# Superexchange as a rigorous lower bound: the out-of-plane π electrons of the radical cation of carbodiimide

CH₂N₂⁺, the radical cation of carbodiimide (SMILES N=C=N, with its heavy atoms numbered from the left). Bond lengths in Å: N1–C, C–N3 1.19. We keep 3 electrons in 3 atom-centred combinations of ROHF/6-31G orbitals of the doublet, and freeze the other 18. They are 1 = p(N1), 2 = p(C), 3 = p(N3). Only the Coulomb integrals (pp|qq) are kept, and the mean field of the others is included in h.

H = Σ h_pq E_pq + ½ Σ (pq|rs) (E_pq E_rs − δ_qr E_ps), where E_pq = a†_p↑ a_q↑ + a†_p↓ a_q↓. It is defined by these rounded integrals, in units of 10 millihartree, with h_pq = h_qp and (pq|rs) = (qp|rs) = (rs|pq). Any others are zero.
h11 = −141, h22 = −147, h33 = −141, h12 = −19, h13 = 5, h23 = −19
(11|11) = 73, (11|22) = 37, (11|33) = 21, (22|22) = 67, (22|33) = 37, (33|33) = 73

Proved bounds are rounded outwards, and the gaps between them come from the printed numbers. Means, estimates and other approximate numbers below are rounded one at a time, so a list of them can miss its exact total in the last digit, and one that shows as zero may just be small. The bounds and gains that are used to compare choices come from unrounded coefficients, so a proof with rounded ones can differ from them. Choices that are combined are tuned again together, so their gains do not simply add.

The aim is to bound the lowest energy E of 3 electrons from below, starting from the limit of weak hopping. Write n_p = E_pp, T_pq = E_pq + E_qp and S_p for the spin in orbital p, with numbers in place of subscripts, as in T12.

## Charges, spins and hops

H = D − 19 T12 + 5 T13 − 19 T23,
where D depends only on the occupations. It is Σ h_pp n_p, plus (pp|pp) for each doubly occupied orbital, plus (pp|qq) n_p n_q for each p < q.

Writing the occupations of orbitals 1 to 3 in a row, D is lowest for 111, where it is −334. If the hops t T_pq between two singly occupied orbitals lead to occupations that are higher by Δ and Δ′, second-order perturbation theory lowers their singlet by J ≈ 2t²/Δ + 2t²/Δ′. That is Anderson's superexchange, which is an estimate and not a bound.

| hop | t | rise in D | estimated J |
| --- | --- | --- | --- |
| T12 | −19 | 26 (to 201), 40 (to 021) | 45.82 |
| T13 | 5 | 52 (to 210), 52 (to 012) | 1.92 |
| T23 | −19 | 40 (to 120), 26 (to 102) | 45.82 |

## A trial state

H is small enough to diagonalize numerically, so we use the ground state to choose the total spin and up to six ways to pair the spins. Start from a spin state Φ with the occupations 111, creating the electrons in the order of their orbitals. A bracket [pq] means that the spins of p and q are ↑↓ − ↓↑, and any other lone spin is up. Then mix in the hops, with amplitudes that are tuned between 0 and twice the estimate −t/Δ, and rounded:
Φ = 2[12] − [13]
X = 0.5 E12 + 0.47 E21 + 0.47 E23 + 0.5 E32
ψ = (1 + X + X²/2) Φ
Summing exactly over its determinants gives, for the main couplings and hops,
⟨S1·S2⟩ ≈ −0.32, ⟨S2·S3⟩ ≈ −0.32
⟨T12⟩ ≈ 1.26, ⟨T13⟩ ≈ 0.02, ⟨T23⟩ ≈ 1.26
The hops contribute −47.73 to its energy and the rest of H −321.82, both rounded up, so E ≤ −369.55.

## Completing the square on each hop

When orbitals p and q hold two electrons, T_pq connects only their singlet |s⟩ to |20⟩ and |02⟩, each with the amplitude √2. For any α, α′ > 0 take the vectors x = α|20⟩ + √2 t|s⟩ and y = α′|02⟩ + √2 t|s⟩. The nonnegative operator xx†/α + yy†/α′ is then that part of t T_pq, plus α|20⟩⟨20| + α′|02⟩⟨02| + J|s⟩⟨s|. When they hold one or three electrons, T_pq has the eigenvalues ±1, so t T_pq + |t| ≥ 0. Altogether,
t T_pq ≥ −F(n_p, n_q) − J |s⟩⟨s|, with J = 2t²/α + 2t²/α′,
where F(2, 0) = α, F(0, 2) = α′, F = |t| when n_p + n_q is odd, and F = 0 otherwise. On singly occupied orbitals |s⟩⟨s| = ¼ − S_p·S_q.

A larger α gives a smaller J, but it is taken from the energy of the ionic occupations, which mustn't sink below the rest. So α can be about Δ, less |t| for each other hop that the transfer leaves with an odd number of electrons, plus the spin energy that the transfer destroys. Occupations with two transfers limit the sum of two α, and at a fixed sum, Σ t²/α is least with each α in proportion to |t|. These values were tuned numerically, and each J is rounded up. To allow for rounding, the tuning for a proof keeps 1.5 millihartree to spare on all the occupations but those of Φ.

| hop | Σ of the sizes of the other hops at its ends | α | α′ | J |
| --- | --- | --- | --- | --- |
| T12 | 24 | 44 | 58 | 28.86 |
| T13 | 38 | 6.7 | 6.7 | 14.93 |
| T23 | 24 | 58 | 44 | 28.86 |

Now H is at least D − Σ F plus spin terms. These are −J/4 for each hop whose orbitals are both singly occupied, and the Heisenberg model
28.86 S1·S2 + 14.93 S1·S3 + 28.86 S2·S3

## Bounding the spins

Each S_p·S_q lies between −¾ and ¼, which gives about −54.49. But a spin can't satisfy all its couplings at once, so split the model into clusters and bound each whole. Three spins with the couplings a, b and c have their lowest doublet at −(a + b + c)/4 − ½ √(a² + b² + c² − ab − bc − ca), because adding (a + b + c)/4 leaves an operator whose square is constant on doublets.

- 28.86 S1·S2 + 14.93 S1·S3 + 28.86 S2·S3 has a, b, c = 28.86, 14.93, 28.86, so the lowest doublet is near −25.13 and the state with all spins up near 18.16. It is at least −25.13.

With −J/4 for each hop between lone spins, summed and rounded down, the spin terms in 111 are at least −25.13 − 18.17 = −43.3.

## Checking the occupations

An empty or doubly occupied orbital has no spin, so it drops out of its clusters, and what is left of each is bounded in the same way, rounding down. What remains is a classical problem: to find the lowest total among the 7 ways to occupy the orbitals. The closest contenders are these.

| occupations | D − D(111) | Σ F | spin terms, at least | total |
| --- | --- | --- | --- | --- |
| 111 | 0 | 0 | −43.3 | −43.3 |
| 201 and one more with the same numbers | 26 | 68 | 0 | −42 |
| 120 and one more with the same numbers | 40 | 82 | 0 | −42 |
| 210 and one more with the same numbers | 52 | 44.7 | 0 | 7.3 |

Hence E ≥ −334 − 43.3 = −377.3.

The lower bound is at most 7.75 below the upper bound. Evaluating each nonnegative part in ψ shows where that slack lies.

| part | slack |
| --- | --- |
| the squares for T12 | 1.77 |
| the squares for T13 | 1.92 |
| the squares for T23 | 1.77 |
| the bounds on the spin terms | 0.01 |
| occupations whose total isn't the lowest | 2.28 |

## Result

So −377.30 ≤ E ≤ −369.55 is proved for this Hamiltonian. The window is 7.75 wide (about 78 millihartree). Diagonalizing in floating point gives E ≈ −369.79, which isn't part of the proof.

# The same method for the out-of-plane π electrons of the radical cation of carbodiimide with its C–N3 bond stretched to 1.35 Å

CH₂N₂⁺, the radical cation of carbodiimide (SMILES N=C=N, with its heavy atoms numbered from the left), with its C–N3 bond stretched from 1.19 to 1.35 Å. Bond lengths in Å: N1–C 1.19. We keep 3 electrons in 3 atom-centred combinations of ROHF/6-31G orbitals of the doublet, and freeze the other 18. They are 1 = p(N1), 2 = p(C), 3 = p(N3). Only the Coulomb integrals (pp|qq) are kept, and the mean field of the others is included in h.

H = Σ h_pq E_pq + ½ Σ (pq|rs) (E_pq E_rs − δ_qr E_ps), where E_pq = a†_p↑ a_q↑ + a†_p↓ a_q↓. It is defined by these rounded integrals, in units of 10 millihartree, with h_pq = h_qp and (pq|rs) = (qp|rs) = (rs|pq). Any others are zero.
h11 = −145, h22 = −143, h33 = −132, h12 = −18, h13 = 4, h23 = −14
(11|11) = 75, (11|22) = 37, (11|33) = 20, (22|22) = 66, (22|33) = 34, (33|33) = 72

The aim is to bound the lowest energy E of 3 electrons from below, starting from the limit of weak hopping.

## Charges, spins and hops

H = D − 18 T12 + 4 T13 − 14 T23,
where D depends only on the occupations. It is Σ h_pp n_p, plus (pp|pp) for each doubly occupied orbital, plus (pp|qq) n_p n_q for each p < q.

Writing the occupations of orbitals 1 to 3 in a row, D is lowest for 111, where it is −329.

| hop | t | rise in D | estimated J |
| --- | --- | --- | --- |
| T12 | −18 | 22 (to 201), 45 (to 021) | 43.85 |
| T13 | 4 | 45 (to 210), 62 (to 012) | 1.23 |
| T23 | −14 | 38 (to 120), 32 (to 102) | 22.57 |

## A trial state

H is small enough to diagonalize numerically, so we use the ground state to choose the total spin and up to six ways to pair the spins. Start from a spin state Φ with the occupations 111, creating the electrons in the order of their orbitals. A bracket [pq] means that the spins of p and q are ↑↓ − ↓↑, and any other lone spin is up. Then mix in the hops, with amplitudes that are tuned between 0 and twice the estimate −t/Δ, and rounded:
Φ = 10[12] − 3[13]
X = 0.58 E12 + 0.4 E21 − 0.09 E31 + 0.44 E23 + 0.39 E32
ψ = (1 + X + X²/2) Φ
Summing exactly over its determinants gives, for the main couplings and hops,
⟨S1·S2⟩ ≈ −0.42, ⟨S2·S3⟩ ≈ −0.20
⟨T12⟩ ≈ 1.56, ⟨T23⟩ ≈ 0.86
The hops contribute −40.195 to its energy and the rest of H −317.617, both rounded up, so E ≤ −357.81.

## Completing the square on each hop

These values were tuned numerically, and each J is rounded up.

| hop | Σ of the sizes of the other hops at its ends | α | α′ | J |
| --- | --- | --- | --- | --- |
| T12 | 18 | 38 | 61 | 27.68 |
| T13 | 32 | 47 | 64 | 1.19 |
| T23 | 22 | 50 | 44 | 16.75 |

Now H is at least D − Σ F plus spin terms. These are −J/4 for each hop whose orbitals are both singly occupied, and the Heisenberg model
27.68 S1·S2 + 1.19 S1·S3 + 16.75 S2·S3

## Bounding the spins

Each S_p·S_q lies between −¾ and ¼, which gives about −34.22. But a spin can't satisfy all its couplings at once, so split the model into clusters and bound each whole.

- 27.68 S1·S2 + 1.19 S1·S3 + 16.75 S2·S3 has a, b, c = 27.68, 1.19, 16.75, so the lowest doublet is near −22.93 and the state with all spins up near 11.41. It is at least −22.94.

With −J/4 for each hop between lone spins, summed and rounded down, the spin terms in 111 are at least −22.94 − 11.41 = −34.35.

## Checking the occupations

What remains is a classical problem: to find the lowest total among the 7 ways to occupy the orbitals. The closest contenders are these.

| occupations | D − D(111) | Σ F | spin terms, at least | total |
| --- | --- | --- | --- | --- |
| 111 | 0 | 0 | −34.35 | −34.35 |
| 201 | 22 | 56 | 0 | −34 |
| 102 | 32 | 66 | 0 | −34 |
| 120 | 38 | 72 | 0 | −34 |
| 210 and one more with the same numbers | 45 | 79 | 0 | −34 |
| 012 | 62 | 96 | 0 | −34 |

Hence E ≥ −329 − 34.35 = −363.35.

The lower bound is at most 5.54 below the upper bound.

| part | slack |
| --- | --- |
| the squares for T12 | 0.93 |
| the squares for T13 | 2.73 |
| the squares for T23 | 1.75 |
| the bounds on the spin terms | 0.01 |
| occupations whose total isn't the lowest | 0.12 |

## Result

So −363.35 ≤ E ≤ −357.81 is proved for this Hamiltonian. The window is 5.54 wide (about 55 millihartree). Diagonalizing in floating point gives E ≈ −357.87, which isn't part of the proof.

# The same method for the out-of-plane π electrons of the radical cation of carbodiimide with its C–N3 bond stretched to 1.80 Å

CH₂N₂⁺, the radical cation of carbodiimide (SMILES N=C=N, with its heavy atoms numbered from the left), with its C–N3 bond stretched from 1.19 to 1.80 Å. Bond lengths in Å: N1–C 1.19. We keep 3 electrons in 3 atom-centred combinations of ROHF/6-31G orbitals of the doublet, and freeze the other 18. They are 1 = p(N1), 2 = p(C), 3 = p(N3). Only the Coulomb integrals (pp|qq) are kept, and the mean field of the others is included in h.

H = Σ h_pq E_pq + ½ Σ (pq|rs) (E_pq E_rs − δ_qr E_ps), where E_pq = a†_p↑ a_q↑ + a†_p↓ a_q↓. It is defined by these rounded integrals, in units of 10 millihartree, with h_pq = h_qp and (pq|rs) = (qp|rs) = (rs|pq). Any others are zero.
h11 = −145, h22 = −133, h33 = −121, h12 = −18, h13 = 2, h23 = −6
(11|11) = 75, (11|22) = 37, (11|33) = 17, (22|22) = 65, (22|33) = 27, (33|33) = 71

The aim is to bound the lowest energy E of 3 electrons from below, starting from the limit of weak hopping.

## Charges, spins and hops

H = D − 18 T12 + 2 T13 − 6 T23,
where D depends only on the occupations. It is Σ h_pp n_p, plus (pp|pp) for each doubly occupied orbital, plus (pp|qq) n_p n_q for each p < q.

Writing the occupations of orbitals 1 to 3 in a row, D is lowest for 111, where it is −318.

| hop | t | rise in D | estimated J |
| --- | --- | --- | --- |
| T12 | −18 | 16 (to 201), 50 (to 021) | 53.46 |
| T13 | 2 | 44 (to 210), 68 (to 012) | 0.30 |
| T23 | −6 | 46 (to 120), 36 (to 102) | 3.57 |

## A trial state

H is small enough to diagonalize numerically, so we use the ground state to choose the total spin and up to six ways to pair the spins. Start from a spin state Φ with the occupations 111, creating the electrons in the order of their orbitals. A bracket [pq] means that the spins of p and q are ↑↓ − ↓↑, and any other lone spin is up. Then mix in the hops, with amplitudes that are tuned between 0 and twice the estimate −t/Δ, and rounded:
Φ = [12]
X = 0.67 E12 + 0.37 E21 − 0.01 E13 − 0.05 E31 + 0.2 E23 + 0.18 E32
ψ = (1 + X + X²/2) Φ
Summing exactly over its determinants gives, for the main couplings and hops,
⟨S1·S2⟩ ≈ −0.49
⟨T12⟩ ≈ 1.80, ⟨T23⟩ ≈ 0.24
The hops contribute −34.04 to its energy and the rest of H −309.36, both rounded up, so E ≤ −343.40.

## Completing the square on each hop

These values were tuned numerically, and each J is rounded up.

| hop | Σ of the sizes of the other hops at its ends | α | α′ | J |
| --- | --- | --- | --- | --- |
| T12 | 8 | 35 | 69 | 27.91 |
| T13 | 24 | 47 | 71 | 0.29 |
| T23 | 20 | 53 | 43 | 3.04 |

Now H is at least D − Σ F plus spin terms. These are −J/4 for each hop whose orbitals are both singly occupied, and the Heisenberg model
27.91 S1·S2 + 0.29 S1·S3 + 3.04 S2·S3

## Bounding the spins

Each S_p·S_q lies between −¾ and ¼, which gives about −23.43. But a spin can't satisfy all its couplings at once, so split the model into clusters and bound each whole.

- 27.91 S1·S2 + 0.29 S1·S3 + 3.04 S2·S3 has a, b, c = 27.91, 0.29, 3.04, so the lowest doublet is near −20.99 and the state with all spins up near 7.81. It is at least −20.99.

With −J/4 for each hop between lone spins, summed and rounded down, the spin terms in 111 are at least −20.99 − 7.81 = −28.8.

## Checking the occupations

What remains is a classical problem: to find the lowest total among the 7 ways to occupy the orbitals. The closest contenders are these.

| occupations | D − D(111) | Σ F | spin terms, at least | total |
| --- | --- | --- | --- | --- |
| 111 | 0 | 0 | −28.8 | −28.8 |
| 201 | 16 | 43 | 0 | −27 |
| 102 | 36 | 63 | 0 | −27 |
| 210 | 44 | 71 | 0 | −27 |
| 120 | 46 | 73 | 0 | −27 |
| 021 | 50 | 77 | 0 | −27 |
| 012 | 68 | 95 | 0 | −27 |

Hence E ≥ −318 − 28.8 = −346.8.

The lower bound is at most 3.40 below the upper bound.

| part | slack |
| --- | --- |
| the squares for T12 | 0.28 |
| the squares for T13 | 0.93 |
| the squares for T23 | 1.55 |
| the bounds on the spin terms | 0.01 |
| occupations whose total isn't the lowest | 0.63 |

## Result

So −346.80 ≤ E ≤ −343.40 is proved for this Hamiltonian. The window is 3.40 wide (about 34 millihartree). Diagonalizing in floating point gives E ≈ −343.41, which isn't part of the proof.

# The same method for the π electrons of the molecule C=CN=S with its C2–N bond stretched to 1.60 Å

The molecule C₂H₃NS (SMILES C=CN=S, with its heavy atoms numbered from the left), with its C2–N bond stretched from 1.35 to 1.60 Å. Bond lengths in Å: C1–C2 1.34; N–S 1.57. We keep 4 electrons in 4 atom-centred combinations of RHF/cc-pVDZ orbitals, and freeze the other 34. They are 1 = p(C1), 2 = p(C2), 3 = p(N), 4 = p(S). Only the Coulomb integrals (pp|qq) are kept, and the mean field of the others is included in h.

H = Σ h_pq E_pq + ½ Σ (pq|rs) (E_pq E_rs − δ_qr E_ps), where E_pq = a†_p↑ a_q↑ + a†_p↓ a_q↓. It is defined by these rounded integrals, in units of 5 millihartree, with h_pq = h_qp and (pq|rs) = (qp|rs) = (rs|pq). Any others are zero.
h11 = −206, h22 = −240, h33 = −266, h44 = −215, h12 = −30, h13 = 2, h14 = 1, h23 = −18, h34 = −23
(11|11) = 121, (11|22) = 67, (11|33) = 39, (11|44) = 26, (22|22) = 123, (22|33) = 59, (22|44) = 36, (33|33) = 144, (33|44) = 61, (44|44) = 96

The aim is to bound the lowest energy E of 4 electrons from below, starting from the limit of weak hopping.

## Charges, spins and hops

H = D − 30 T12 + 2 T13 + T14 − 18 T23 − 23 T34,
where D depends only on the occupations. It is Σ h_pp n_p, plus (pp|pp) for each doubly occupied orbital, plus (pp|qq) n_p n_q for each p < q.

Writing the occupations of orbitals 1 to 4 in a row, D is lowest for 1111, where it is −639.

| hop | t | rise in D | estimated J |
| --- | --- | --- | --- |
| T12 | −30 | 58 (to 2011), 52 (to 0211) | 65.65 |
| T13 | 2 | 115 (to 2101), 72 (to 0121) | 0.18 |
| T14 | 1 | 113 (to 2110), 52 (to 0112) | 0.06 |
| T23 | −18 | 93 (to 1201), 56 (to 1021) | 18.54 |
| T34 | −23 | 68 (to 1120), 50 (to 1102) | 36.72 |

## A trial state

H is small enough to diagonalize numerically, so we use the ground state to choose the total spin and up to six ways to pair the spins. Start from a spin state Φ with the occupations 1111, creating the electrons in the order of their orbitals. A bracket [pq] means that the spins of p and q are ↑↓ − ↓↑. Then mix in the hops, with amplitudes that are tuned between 0 and twice the estimate −t/Δ, and rounded:
Φ = 10[12][34] − [13][24]
X = 0.37 E12 + 0.41 E21 − 0.03 E13 − 0.02 E14 − 0.04 E41 + 0.17 E23 + 0.26 E32 + 0.28 E34 + 0.37 E43
ψ = (1 + X + X²/2) Φ
Summing exactly over its determinants gives, for the main couplings and hops,
⟨S1·S2⟩ ≈ −0.55, ⟨S2·S3⟩ ≈ −0.05, ⟨S3·S4⟩ ≈ −0.58
⟨T12⟩ ≈ 1.64, ⟨T23⟩ ≈ 0.37, ⟨T34⟩ ≈ 1.49
The hops contribute −90.32 to its energy and the rest of H −613.83, both rounded up, so E ≤ −704.15.

## Completing the square on each hop

These values were tuned numerically, and each J is rounded up.

| hop | Σ of the sizes of the other hops at its ends | α | α′ | J |
| --- | --- | --- | --- | --- |
| T12 | 21 | 91 | 80 | 42.29 |
| T13 | 72 | 52 | 66 | 0.28 |
| T14 | 55 | 2.2 | 1.9 | 1.97 |
| T23 | 55 | 35 | 39 | 35.13 |
| T34 | 21 | 70 | 61 | 32.46 |

Now H is at least D − Σ F plus spin terms. These are −J/4 for each hop whose orbitals are both singly occupied, and the Heisenberg model
42.29 S1·S2 + 0.28 S1·S3 + 1.97 S1·S4 + 35.13 S2·S3 + 32.46 S3·S4

## Bounding the spins

Each S_p·S_q lies between −¾ and ¼, which gives about −84.10. But a spin can't satisfy all its couplings at once, so split the model into clusters and bound each whole. The formula for three spins also gives the lowest singlet of four spins, with a, b, c = J12 + J34, J13 + J24, J14 + J23 in terms of their couplings. Every level of four spins that isn't a singlet appears among the four states with one spin down.

- 42.29 S1·S2 + 0.28 S1·S3 + 1.97 S1·S4 + 35.13 S2·S3 + 32.46 S3·S4 has a, b, c = 74.75, 0.28, 37.1, so the lowest singlet is near −60.28, the lowest state with one spin down near −35.02 and the state with all spins up near 28.03. It is at least −60.28.

With −J/4 for each hop between lone spins, summed and rounded down, the spin terms in 1111 are at least −60.28 − 28.04 = −88.32.

## Checking the occupations

What remains is a classical problem: to find the lowest total among the 19 ways to occupy the orbitals. The closest contenders are these.

| occupations | D − D(1111) | Σ F | spin terms, at least | total |
| --- | --- | --- | --- | --- |
| 1111 | 0 | 0 | −88.32 | −88.32 |
| 0211 | 52 | 101 | −32.47 | −81.47 |
| 2011 | 58 | 112 | −32.47 | −86.47 |
| 0202 | 92 | 177.9 | 0 | −85.9 |
| 2020 | 116 | 202.2 | 0 | −86.2 |
| 2002 | 118 | 204 | 0 | −86 |
| 0220 | 130 | 216 | 0 | −86 |

The other 12 have totals of at least −74.3. Hence E ≥ −639 − 88.32 = −727.32.

The lower bound is at most 23.17 below the upper bound.

| part | slack |
| --- | --- |
| the squares for T12 | 2.30 |
| the squares for T23 | 7.86 |
| the squares for T34 | 3.50 |
| the squares for the weaker hops | 3.67 |
| the bounds on the spin terms | 1.16 |
| occupations whose total isn't the lowest | 4.68 |

## Letting α depend on the other orbitals

A transfer can cost much less once other electrons have moved, and a single α has to respect the cheapest case. The least rise in D for each of the main hops between lone spins, first from 1111 and then from any occupations with one electron at each of its ends, is: T12, 52 and 42; T13, 72 and 29; T14, 52 and −1; T23, 56 and 3; T34, 50 and 40.

The other orbitals' occupations commute with T_pq, so its squares may depend on them. When they differ from those in 1111, use other values β and β′ in place of α and α′. The singlet then costs 2t²/β + 2t²/β′, and any excess over J, rounded up, becomes F(1, 1).

With everything optimized again and nothing rounded, the bound would be about −726.58 without any β. From there, using β for one hop would gain (computed, not proved): T12, 4.42; T13, 0.01; T14, 1.25; T23, 9.63; T34, 4.41. Doing it for all of these would gain 9.67. A hop can help with others though not alone, so start from all of them, and leave out each in turn, smallest gain first, if nine tenths of that total remains. Do it for T23.

| hop | α | α′ | J | β, β′ and F(1, 1) |
| --- | --- | --- | --- | --- |
| T12 | 84 | 78 | 44.51 | none |
| T13 | 48 | 48 | 0.34 | none |
| T14 | 9.3 | 7.9 | 0.47 | none |
| T23 | 115 | 78 | 13.95 | 20, 18, 54.45 |
| T34 | 80 | 62 | 30.29 | none |

The clusters become
- 44.51 S1·S2 + 0.34 S1·S3 + 0.47 S1·S4 + 13.95 S2·S3 + 30.29 S3·S4 has a, b, c = 74.8, 0.34, 14.42, so the lowest singlet is near −56.65, the lowest state with one spin down near −27.40 and the state with all spins up near 22.39. It is at least −56.65.

With −J/4 for each hop between lone spins, summed and rounded down, the spin terms in 1111 are at least −56.65 − 22.39 = −79.04.

| occupations | D − D(1111) | Σ F | spin terms, at least | total |
| --- | --- | --- | --- | --- |
| 1111 | 0 | 0 | −79.04 | −79.04 |
| 1102 | 50 | 83 | −44.52 | −77.52 |
| 0211 | 52 | 99 | −30.3 | −77.3 |
| 0112 | 52 | 117.35 | −13.96 | −79.31 |
| 1021 | 56 | 133 | −0.48 | −77.48 |
| 2011 | 58 | 105 | −30.3 | −77.3 |
| 1120 | 68 | 101 | −44.52 | −77.52 |
| 1201 | 93 | 170 | −0.48 | −77.48 |
| 2002 | 118 | 194 | 0 | −76 |
| 0220 | 130 | 206 | 0 | −76 |

The other 9 have totals of at least −75.9. Hence E ≥ −639 − 79.31 = −718.31.

The lower bound is at most 14.16 below the upper bound.

| part | slack |
| --- | --- |
| the squares for T12 | 2.95 |
| the squares for T23 | 3.81 |
| the squares for T34 | 2.59 |
| the squares for the weaker hops | 3.16 |
| the bounds on the spin terms | 0.00 |
| occupations whose total isn't the lowest | 1.64 |
| rounding of the total and of the rows above | 0.01 |

## Result

So −718.31 ≤ E ≤ −704.15 is proved for this Hamiltonian. The window is 14.16 wide (about 71 millihartree). Diagonalizing in floating point gives E ≈ −707.06, which isn't part of the proof.